Casimir bounds for Fe₇ as a sulfide-bridged vertex-sharing double cubane

All 7 sites are Fe³⁺ (s = 5/2). H = Σ J Sᵢ·Sⱼ over 12 bonds (model values, cm⁻¹):
J = 400 on 1–2, 1–3, 2–3, 5–6, 5–7, 6–7
J = 200 on 1–4, 2–4, 3–4, 4–5, 4–6, 4–7
Bound E₀, the lowest of its 279,936 energies, by splitting H into solvable pieces.

Bounds are rounded outwards (lower ones down, upper ones up). Gaps, the slack and its shares come from the printed numbers.

If H is a sum of pieces, E₀ is at least the sum of their lowest eigenvalues. S(A) sums the spins on the sites A, so S(A)² = Σ s(s+1) + 2Σ Sᵢ·Sⱼ. Two such spins of sizes a and b, coupled to c (written a ⊗ b → c), have S(A)·S(B) = [c(c+1) − a(a+1) − b(b+1)]/2. Images are under the 72 symmetries generated by (2 3), (6 7), (5 6), (1 2) and (1 5)(2 6)(3 7).

Minimizing each bond, E₀ ≥ −6×400×(5/2)×(5/2 + 1) − 6×200×(5/2)×(5/2 + 1) = −31500. That would need S₄·S(1,2,3,5,6,7) = −6×8.75 = −52.5, below its minimum −40.

A star is a site with some of its neighbours. A linear program shares the couplings among stars:
  200 S₁·S(2,3,4) ≥ −200×(5/2)×(15/2 + 1) = −4250; likewise S₂·S(1,3,4), S₃·S(1,2,4), S₅·S(4,6,7), S₆·S(4,5,7) and S₇·S(4,5,6)
Pairs in several pieces get their full J: 2×200 = 400 on 1–2 (and pairs equivalent by symmetry). So E₀ ≥ −6×4250 = −25500. No weights do better: ⟨Sᵢ·Sⱼ⟩ = −7.5 on 1–2, 1–3, 2–3, 5–6, 5–7, 6–7; −6.25 on 1–4, 2–4, 3–4, 4–5, 4–6, 4–7 obeys all such inequalities at this energy. But it makes S(1,2,3,4)² = 35 + 2×(−3×7.5 − 3×6.25) = −47.5, below its minimum 0.

Adding triangles and tetrahedra:
  100 S(1,2,3,4)² ≥ 0; likewise S(4,5,6,7)²
  100 S(1,2,3)² ≥ 100×(1/2)×(3/2) = 75; likewise S(5,6,7)²
Pairs in several pieces get their full J: 2×200 = 400 on 1–2 (and pairs equivalent by symmetry). Subtract the squares' s(s+1) terms, 1400×8.75 = 12250. So E₀ ≥ 2×75 − 12250 = −12100. Bicliques such as S(1,2)·S(3,4) gain nothing.

S(A)², S(B)² and S(A)·S(B) commute, so mixed pieces are solvable too, bonded or not:
  200 S₄·S(1,2,3) + 200 S(1,2,3)² is least at 5/2 ⊗ 3/2 → 1: 200×(−5.25) + 200×3.75 = −300 [2 images]
Subtract the squares' s(s+1) terms, 1200×8.75 = 10500. So E₀ ≥ −2×300 − 10500 = −11100.

Any state's mean energy bounds E₀ from above. A collinear state with 2, 4, 5 down frustrates 1–3, 2–4, 4–5, 6–7 and gives −4×2500 − 4×1250 + 2×1250 + 2×2500 = −7500. In a coupled state Sᵢ acts as gᵢS(A) (projection theorem), with g = 1 at first. Joining A to B adds the energy K times the product S(A)·S(B), where K = Σ J gᵢgⱼ over the bonds between them:
  S₁ with S₃, 5/2 ⊗ 5/2 → 3: product (12 − 8.75 − 8.75)/2 = −2.75, K = 400, energy −1100; g scales by 1/2 and 1/2.
  S₅ with S₆, 5/2 ⊗ 5/2 → 2: product (6 − 8.75 − 8.75)/2 = −5.75, K = 400, energy −2300; g scales by 1/2 and 1/2.
  S(5,6) with S₇, 2 ⊗ 5/2 → 1/2: product (0.75 − 6 − 8.75)/2 = −7, K = 2×400×(1/2) = 400, energy −2800; g scales by (6 − 7)/0.75 = −4/3 and 7/3.
  S(1,3) with S₂, 3 ⊗ 5/2 → 3/2: product (3.75 − 12 − 8.75)/2 = −8.5, K = 2×400×(1/2) = 400, energy −3400; g scales by (12 − 8.5)/3.75 = 14/15 and 1/15.
  S(1,2,3) with S(5,6,7), 3/2 ⊗ 1/2 → 2: product (6 − 3.75 − 0.75)/2 = 0.75, K = 0, energy 0; g scales by (3.75 + 0.75)/6 = 3/4 and 1/4.
  S(1,2,3,5,6,7) with S₄, 2 ⊗ 5/2 → 1/2: product (0.75 − 6 − 8.75)/2 = −7, K = 2×200×(7/20) + 200×(1/20) + 2×200×(−1/6) + 200×(7/12) = 200, energy −1400.
So E₀ ≤ −1100 − 2300 − 2800 − 3400 − 1400 = −11000, with S = 1/2.

method | certified E₀ | relative gap to −11000
12 bonds | ≥ −31500 | 186%
+ 81 stars | ≥ −25500 | 132%
+ 10 triangles and tetrahedra | ≥ −12100 | 10%
+ 6 bicliques | ≥ −12100 | 10%
2 pieces as above | ≥ −11100 | 0.91%
best mixed pieces found (<0.1 s) | ≥ −11096 | 0.87%
SDP, ⟨O†O⟩ ≥ 0 for O linear in the spins (3 moments, <0.1 s) | ≥ −11376 | 3.4%
SDP, O quadratic (19 moments, <0.1 s) | ≥ −11126 | 1.1%
collinear | ≤ −7500 | 32%
coupled | ≤ −11000 | 0
matrix-product state (8 multiplets kept, S = 1/2, 0.9 s) | ≤ −10999.99 | <0.001%

Uncertified ⟨Sᵢ·Sⱼ⟩, averaged over images, in the matrix-product state (coupled state in brackets): −3.93 (−4.00) on 1–2, −1.31 (−1.17) on 1–4. The last split's slack, −11000 + 11100 = 100, divides among its pieces by how far their means in that state (from unrounded correlations) exceed their minima:
piece | mean | minimum | share with images
200 S₄·S(1,2,3) + 200 S(1,2,3)² | −250 | −300 | 100%